Casimir bounds for spins 1/2 on a gyroelongated square bipyramid

All 10 sites have spin s = 1/2. H = Σ J Sᵢ·Sⱼ over 24 bonds:
J = 1 on the path 1–2–…–8, 1–4, 1–5, 1–6, 1–9, 2–6, 2–7, 2–9, 3–7, 3–8, 3–9, 4–8, 4–9, 5–8, 5–10, 6–10, 7–10, 8–10
Bound E₀, the lowest of its 1024 energies, by splitting H into solvable pieces.

Bounds are rounded outwards (lower ones down, upper ones up). Gaps, the slack and its shares come from the printed numbers.

If H is a sum of pieces, E₀ is at least the sum of their lowest eigenvalues. S(A) sums the spins on the sites A, so S(A)² = Σ s(s+1) + 2Σ Sᵢ·Sⱼ. Two such spins of sizes a and b, coupled to c (written a ⊗ b → c), have S(A)·S(B) = [c(c+1) − a(a+1) − b(b+1)]/2. Images are under the 16 symmetries generated by (1 2)(3 4)(5 7), (1 4 3 2)(5 8 7 6) and (1 5 4 8 3 7 2 6)(9 10).

Minimizing each bond, E₀ ≥ −24×(1/2)×(1/2 + 1) = −18. That would need S₁·S(2,4,5,6,9) = −5×0.75 = −3.75, below its minimum −1.75.

A star is a site with some of its neighbours. A linear program shares the couplings among stars:
  0.5 S₁·S(2,4,5,6,9) ≥ −0.5×(1/2)×(5/2 + 1) = −0.875 [8 images]
  0.5 S₉·S(1,2,3,4) ≥ −0.5×(1/2)×(2 + 1) = −0.75; likewise S₁₀·S(5,6,7,8)
Pairs in several pieces get their full J: 2×0.5 = 1 on 1–2, 1–5, 1–9 (and pairs equivalent by symmetry). So E₀ ≥ −8×0.875 − 2×0.75 = −8.5. No weights do better: ⟨Sᵢ·Sⱼ⟩ = −0.25 on 1–2, 1–4, 2–3, 3–4, 5–6, 5–8, 6–7, 7–8; −0.4375 on 1–5, 1–6, 2–6, 2–7, 3–7, 3–8, 4–5, 4–8; −0.375 on 1–9, 2–9, 3–9, 4–9, 5–10, 6–10, 7–10, 8–10 obeys all such inequalities at this energy. But it makes S(1,2,6)² = 2.25 + 2×(−0.25 − 2×0.4375) = 0, below its minimum 0.75.

Adding triangles:
  0.25 S(1,2,6)² ≥ 0.25×(1/2)×(3/2) = 0.1875 [8 images]
  0.25 S(1,2,9)² ≥ 0.25×(1/2)×(3/2) = 0.1875 [8 images]
Pairs in several pieces get their full J: 2×0.5 = 1 on 1–2, 1–5, 1–9 (and pairs equivalent by symmetry). Subtract the squares' s(s+1) terms, 12×0.75 = 9. So E₀ ≥ 8×0.1875 + 8×0.1875 − 9 = −6. Bicliques such as S(1,3)·S(2,4,9) gain nothing.

S(A)², S(B)² and S(A)·S(B) commute, so mixed pieces are solvable too, bonded or not:
  (1/3) S(1,2,3,4)·S(5…9) + (13/48) S(1,2,3,4)² + (1/12) S(5…9)² is least at 2 ⊗ 5/2 → 1/2: (1/3)×(−7) + (13/48)×6 + (1/12)×(35/4) = 1/48 [2 images]
  −(1/3) S₁·S(3,7,8,10) + (1/12) S(3,7,8,10)² is least at 1/2 ⊗ 1 → 3/2: −(1/3)×(1/2) + (1/12)×2 = 0 [8 images]
  (1/3) S₉·S(1,2,3,4) + (1/16) S(1,2,3,4)² is least at 1/2 ⊗ 1 → 1/2: (1/3)×(−1) + (1/16)×2 = −5/24 [2 images]
  −(1/6) S₁·S₃ ≥ −(1/6)×(1/2)×(1/2) = −1/24; likewise S₂·S₄, S₅·S₇ and S₆·S₈
Pairs in several pieces get their full J: 13/24 + 2×1/6 + 1/8 = 1 on 1–2; 13/24 + 1/6 + 1/8 − 1/6 − 2×1/3 = 0 on 1–3; 2×1/3 + 2×1/6 = 1 on 1–5, 1–9; 2×1/3 − 2×1/3 = 0 on 1–7; 2×1/6 − 1/3 = 0 on 1–10 (and pairs equivalent by symmetry). Subtract the squares' s(s+1) terms, (37/6)×(3/4) = 37/8. So E₀ ≥ 2×1/48 − 2×5/24 − 4×1/24 − 37/8 = −31/6.

Any state's mean energy bounds E₀ from above. A collinear state with 2, 4, 5, 7 down frustrates 1–6, 1–9, 2–7, 3–8, 3–9, 4–5, 6–10, 8–10 and gives −16×0.25 + 8×0.25 = −2. In a coupled state Sᵢ acts as gᵢS(A) (projection theorem), with g = 1 at first. Joining A to B adds the energy K times the product S(A)·S(B), where K = Σ J gᵢgⱼ over the bonds between them:
  Align S(2,10) to 1: g = 1/2.
  Align S(3,5) to 1: g = 1/2.
  Align S(4,8) to 1: g = 1/2, inner bonds 1×0.25 = 0.25.
  Align S(6,9) to 1: g = 1/2.
  S(3,5) with S(4,8), 1 ⊗ 1 → 0: product (0 − 2 − 2)/2 = −2, K = 4×1×(1/2)×(1/2) = 1, energy −2.
  S₁ with S(6,9), 1/2 ⊗ 1 → 1/2: product (0.75 − 0.75 − 2)/2 = −1, K = 2×1×(1/2) = 1, energy −1; g scales by (0.75 − 1)/0.75 = −1/3 and 4/3.
  S(2,10) with S₇, 1 ⊗ 1/2 → 1/2: product (0.75 − 2 − 0.75)/2 = −1, K = 2×1×(1/2) = 1, energy −1; g scales by (2 − 1)/0.75 = 4/3 and −1/3.
  S(1,6,9) with S(2,7,10), 1/2 ⊗ 1/2 → 0: product (0 − 0.75 − 0.75)/2 = −0.75, K = 2×1×(−1/3)×(2/3) + 3×1×(2/3)×(2/3) = 8/9, energy −2/3.
So E₀ ≤ 0.25 − 2 − 2×1 − 2/3 = −53/12, with S = 0.

method | certified E₀ | relative gap to −4.9650
24 bonds | ≥ −18.0000 | 263%
+ 230 stars | ≥ −8.5000 | 71%
+ 16 triangles | ≥ −6.0000 | 21%
+ 30 bicliques | ≥ −6.0000 | 21%
16 pieces as above | ≥ −5.1667 | 4.1%
SDP, ⟨O†O⟩ ≥ 0 for O linear in the spins (7 moments, <0.1 s) | ≥ −7.5001 | 51%
SDP, O quadratic (63 moments, <0.1 s) | ≥ −5.1285 | 3.3%
collinear | ≤ −2.0000 | 60%
coupled | ≤ −4.4166 | 11%
diagonalization (blocks ≤ 90, <0.1 s) | −4.9651 to −4.9650 | 0

Uncertified ⟨Sᵢ·Sⱼ⟩, averaged over images, in the ground state (coupled state in brackets): −0.217 (−0.083) on 1–2, −0.166 (−0.260) on 1–5, −0.238 (−0.208) on 1–9. The last split's slack, −4.965 + 5.1667 = 0.2017, divides among its pieces by how far their means in that state (from unrounded correlations) exceed their minima:
piece | mean | minimum | share with images
−(1/3) S₁·S(3,7,8,10) + (1/12) S(3,7,8,10)² | 0.0132 | 0 | 52%
−(1/6) S₁·S₃ | −0.030 | −1/24 | 23%
(1/3) S₉·S(1,2,3,4) + 0.0625 S(1,2,3,4)² | −0.1934 | −5/24 | 15%
(1/3) S(1,2,3,4)·S(5…9) + (13/48) S(1,2,3,4)² + (1/12) S(5…9)² | 0.0305 | 1/48 | 10%

Diagonalization finds S = 0 for the ground state. It puts other total spins, led by 1, above −4.2157, so at least 0.7493 higher.